Temple's bound with a proved gap for a 12-site piece of the triangular lattice in the Hubbard model

The sites, with one orbital each, lie on a triangular grid:

 1   2
   3   4   5   6
     7   8   9  10
              11  12

The 21 nearest-neighbour bonds are 1–2–3–4–5–6, 7–8–9–10–11–12, 1–3, 2–4, 3–7, 4–7, 4–8, 5–8, 5–9, 6–9, 6–10, 9–11 and 10–12. The Hamiltonian is H = −t Σ hᵢⱼ + U Σ nᵢ↑nᵢ↓, where hᵢⱼ = Σσ (c†ᵢσ cⱼσ + h.c.) hops along a bond. Here t = −1 and U = 1, so energies are in units of |t|.

With six electrons and total spin 0, this finite lattice model has 15,730 multiplets, with energies E₀ ≤ E₁ ≤ …. We bound E₀ from both sides, using only products of the Hamiltonian with vectors.

Bounds are rounded outwards: lower ones (including Temple's ρ) down, and upper ones (the mean energies) up. Differences and percentages come from the printed numbers.

Temple's inequality says that a state with mean energy m and variance σ² gives E₀ ≥ m − σ²/(ρ − m), provided that m < ρ ≤ E₁. It follows from ⟨(H − E₀)(H − ρ)⟩ ≥ 0. A Ritz value for E₁ is an upper bound, so it can't serve as ρ. But the repulsion is positive, so no level Eⱼ falls as U grows, and at U = 0 all are known. The one-electron levels are −2.1632, −2, −1.5529, −1.5294, −1, −0.7166, −0.2577, −0.1278, 0.8418, 1.7382, 2.9688 and 3.7988. Listing their occupations from the lowest up, the free singlets begin:

level | occupations | energy
E₀ | 222 | −11.4322
E₁ | 2211 | −11.4087
E₂ | 2202 | −11.3852
E₃ | 2121 | −10.9616
E₄ | 2112 | −10.9381
E₅ | 22101 | −10.8793
E₆ | 22011 | −10.8558
E₇ | 1221 | −10.7984
E₈ | 1212 | −10.7749
E₉ | 221001 | −10.5959
E₁₀ | 220101 | −10.5724
E₁₁ | 2022 | −10.4910
E₁₂ | 21201 | −10.4322

The free E₁ gives ρ = −11.409, but at U = 1 the best trial state has m = −10.758907, which is above it. So start from E₁₂ ≥ −10.433 and raise U in steps, with the start and the steps planned from the numerical low spectrum up to the final U. Eⱼ ≥ x means that at most j levels lie below x, so finding i of them in a window under x leaves at most j − i below the window, there and at all larger U. Residuals verify each value to 10⁻⁴ (1.0 s in all, without the planning).

U | known | eigenvalues found below that | conclusion
0.05 | E₁₂ ≥ −10.433 | −10.4476 | E₁₁ ≥ −10.448
0.15 | E₁₁ ≥ −10.448 | −10.4597, −10.4624 | E₉ ≥ −10.463
0.35 | E₉ ≥ −10.463 | −10.4697, −10.5396, −10.5467, −10.5897 | E₅ ≥ −10.590
0.45 | E₅ ≥ −10.590 | −10.5974, −10.6214 | E₃ ≥ −10.622
0.95 | E₃ ≥ −10.622 | −10.6529 | E₂ ≥ −10.653
1 | E₂ ≥ −10.653 | −10.6810 | E₁ ≥ −10.682

So ρ = −10.682 is valid at U = 1, whereas such a chain from E₉ or E₁₁ is estimated to end near −10.91 or −10.74. The trial states are Lanczos vectors grown from the free ground singlet, which has Σ⟨nᵢ↑nᵢ↓⟩ = 2×0.041 + 2×0.026 + 2×0.053 + 2×0.181 + 2×0.087 + 2×0.034 = 0.844, and so m ≈ −11.4322 + 1×0.844. The tridiagonal matrix begins with −10.59, −5.02, −3.48, −2.08, 2.08 on its diagonal and 0.73, 3.21, 3.65, 5.10 beside it. Lehmann's bound is Temple's for the vector of the same Krylov space that makes it highest. Widths are shares of the 0.172 that m gains in all.

Lanczos steps | m ≥ E₀ | σ² | ρ − m | Temple | width | Lehmann | width
0 | −10.587 | 0.532 | −0.095 | no bound | – | no bound | –
1 | −10.681 | 0.168 | −0.001 | no bound | – | no bound | –
2 | −10.7123 | 0.0738 | 0.0303 | −13.15 | 1417% | −12.47 | 1022%
3 | −10.724 | 0.0488 | 0.042 | −11.89 | 678% | −11.35 | 364%
4 | −10.729 | 0.0253 | 0.047 | −11.27 | 315% | −11.01 | 163%
6 | −10.7358 | 0.0167 | 0.0538 | −11.05 | 183% | −10.836 | 58%
8 | −10.740 | 0.0161 | 0.058 | −11.02 | 163% | −10.796 | 33%
10 | −10.745 | 0.0239 | 0.063 | −11.13 | 224% | −10.784 | 23%
12 | −10.7523 | 0.0171 | 0.0703 | −11.00 | 144% | −10.777 | 14%
15 | −10.757 | 0.00578 | 0.075 | −10.835 | 45% | −10.770 | 7.6%
20 | −10.7587 | 0.000537 | 0.0767 | −10.7658 | 4.1% | −10.7609 | 1.3%
25 | −10.75890 | 0.000032 | 0.07690 | −10.75932 | 0.24% | −10.75907 | 0.099%
30 | −10.758907 | 0.0000012 | 0.076907 | −10.758923 | 0.0093% | −10.758915 | 0.0047%

Taking E₀ ≈ −10.758907, after 12 steps the upper bound is off by 0.0066 and Temple's by 0.24. The inequality allows the admixed states to sit at ρ, 0.0769 above E₀, while their typical excitation energy σ²/(m − E₀) is 0.0171/0.0066 ≈ 2.6. Temple's last bound is −10.758923, and Lehmann's best gives −10.758915 ≤ E₀ ≤ −10.758907. This singlet is nondegenerate, with the next at least 0.076907 higher.